Is there a complete gap above band 1 of a hexagonal lattice with plane group p3m1?

An atom in the infinite continuum has H = −∇² + V with

V = 0.8 [cos(2x − y) + cos(x − 2y) + cos(x + y)] + 0.6 [sin 2x − sin 2y − sin(2x − 2y)].

The coordinates are the phases bᵢ·r of the cell's reciprocal basis, so ∇² = ∂x² + ∂x∂y + ∂y², with energies in units of ħ²b₁²/2m. Reciprocal vectors G = (h, j) have integer entries, and |G|² = h² + hj + j². Bound Δ = min E₂(k) − max E₁(k), over the whole Brillouin zone of the primitive cell.

Bounds are rounded outwards (lower ones down, upper ones up), and squared distances are rounded up. Percentages and bounds on Δ come from the printed numbers, unless marked “before rounding” or “by slope”.

Term by term V ≥ −(0.8×3 + 0.6×3) = −4.2, and subdividing the cell proves V ≥ v = −2.36. Treated as separate oscillators (uncertified), the wells give no gap above band 1, to the digits shown.

well at (in units of π) | per primitive cell | V | curvatures κ | quanta √(2κ) | lowest level
(2/3, 1/3) | 3 | −2.36 | 1.92, 6.72 | 1.96, 3.67 | 0.46

Symmetry and time reversal leave 1/12 of the zone, a triangle with corners Γ = (0, 0), M = (1/2, 0) and K = (1/3, 1/3), where |k|² ≤ 1/3. Plane waves up to a cutoff give upper bounds. On the rest H(k) ≥ d(G) = (|G| − |k|max)² − 2.36. If every d exceeds 0.2, subtracting Σ V|G⟩⟨G|V/(d − 0.2) over them (Schur) gives a lower matrix, whose levels below 0.2 are lower bounds at every k. Where a coarse search puts the edges, the two matrices give:

G² up to | waves | least d | E₁ at K | E₂ at M
3 | 13 | (√4 − 0.577)² − 2.36 ≈ −0.3 | ≤ −0.0139, no lower bound | ≤ −0.0099, no lower bound
4 | 19 | (√7 − 0.577)² − 2.36 ≈ 1.9 | [−0.4903, −0.1802] | [−0.3075, −0.0629]
13 | 55 | (√16 − 0.577)² − 2.36 ≈ 9.4 | [−0.2317, −0.2295] | [−0.1721, −0.1700]
27 | 97 | (√28 − 0.577)² − 2.36 ≈ 19.9 | [−0.231024, −0.230992] | [−0.171449, −0.171431]
49 | 187 | (√52 − 0.577)² − 2.36 ≈ 41.7 | [−0.2310182, −0.2310181] | [−0.1714458, −0.1714457]

With 187 waves, the symmetry points and corners show that Δ ≤ −0.1714 + 0.2311 = 0.0597:

k | levels for V = 0 | E₁ | E₂
Γ | 0, 1 (×6) | [−0.4072, −0.4071] | [0.0585, 0.0586]
M | 1/4 (×2) | [−0.2656, −0.2655] | [−0.1715, −0.1714]
K | 1/3 (×3) | [−0.2311, −0.2310] | [−0.1656, −0.1655]

In between, use that H(k) − |k|² is affine in k. Cut the domain into six cells and freeze the lowest state of each centre. Its energy is at least E₁ and convex in k, so the corners prove E₁ ≤ −0.2047:

corners | top Ritz value there
Γ, M, (1/6, 1/6) | −0.3873, −0.2079, −0.3432
(1/6, 1/6), (1/3, 1/12), (1/4, 1/4) | −0.3421, −0.3016, −0.2739
(1/4, 1/4), (1/3, 1/12), (1/3, 5/24) | −0.2763, −0.3005, −0.2572
(1/4, 1/4), (1/3, 5/24), K | −0.2708, −0.2582, −0.2084
(1/3, 1/12), (5/12, 1/6), K | −0.2822, −0.2455, −0.2047
(1/3, 1/12), M, (5/12, 1/6) | −0.2882, −0.2559, −0.2430

For E₂, cut the domain afresh, and in each cell add to the lower matrix a large multiple of the projector on the centre's lowest state. That has rank one, so the least eigenvalue μ is still at most E₂. For any point c, μ − |k − c|² is concave in k, so its least value at the corners bounds the whole cell. With rounded entries this gives E₂ ≥ −0.1957:

corners | μ there | c | squared distance to c | least difference
Γ, (1/4, 0), (1/6, 1/6) | 0.0578, −0.0347, −0.0492 | (0.18, 0.14) | 0.0772, 0.0147, 0.0006 | −0.0498
(1/6, 1/6), (1/3, 1/12), K | −0.0520, −0.1167, −0.1876 | K | 0.0834, 0.0625, 0 | −0.1876
(1/4, 0), (1/3, 1/12), (1/6, 1/6) | −0.0346, −0.1182, −0.0489 | (1/3, 1/12) | 0.0209, 0, 0.0209 | −0.1182
(1/4, 0), M, (1/3, 1/12) | −0.0387, −0.1957, −0.1166 | M | 0.0625, 0, 0.0209 | −0.1957
(1/3, 1/12), (5/12, 1/6), K | −0.1294, −0.1719, −0.1792 | (0.36, 0.28) | 0.0447, 0.0097, 0.0022 | −0.1816
(1/3, 1/12), M, (5/12, 1/6) | −0.1290, −0.1782, −0.1718 | (0.47, 0.06) | 0.0161, 0.0027, 0.0086 | −0.1809

Conversely, E₁ ≥ −0.23101813 at K and E₂ ≤ −0.17144575 at M, so Δ ≤ 0.05957238. The slack is the distance to that, as a share of its size. Now bisect the worst cell repeatedly, each half keeping its parent's bound if that is better. Here the corner values and distances aren't rounded. For comparison, the last column uses only that √(E + 2.36) has slope at most 1 in k, with at least as many cells.

cells | max E₁ ≤ | min E₂ ≥ | Δ ≥ | slack | time | Δ ≥, by slope
1 + 1 | −0.1571 | −0.2172 | −0.0601 | 201% | 63 ms | −1.8059
6 + 6 | −0.2047 | −0.1957 | 0.0090 | 85% | 0.5 s | −0.7819
24 + 24 | −0.2307 | −0.1726 | 0.0581 | 2.5% | 1.9 s | −0.2759
100 + 100 | −0.23101811 | −0.17144578 | 0.05957233 | 8.4×10⁻⁵% | 7.8 s | −0.0576

So 0.05957233 ≤ Δ ≤ 0.05957238, and the gap is complete. Before rounding, the cutoff's uncertainty in the two levels behind the upper bound makes up 46% of this interval. Discarding the cells whose bounds rule them out puts the maximum within 0.00015 of K and the minimum within 0.00057 of M, up to symmetry, so the gap is indirect.

The same proof at other depths gives:

V scaled by | max E₁ | min E₂ | Δ
0.25 | [0.2843, 0.2845] | [0.2253, 0.2254] | [−0.0592, −0.0589]
0.5 | [0.1608, 0.1609] | [0.1482, 0.1483] | [−0.0127, −0.0125]
0.75 | [−0.0150, −0.0149] | [0.0152, 0.0154] | [0.0301, 0.0304]
1 | [−0.23101813, −0.23101811] | [−0.17144578, −0.17144575] | [0.05957233, 0.05957238]

The gap opens between 0.5 and 0.75 times this depth.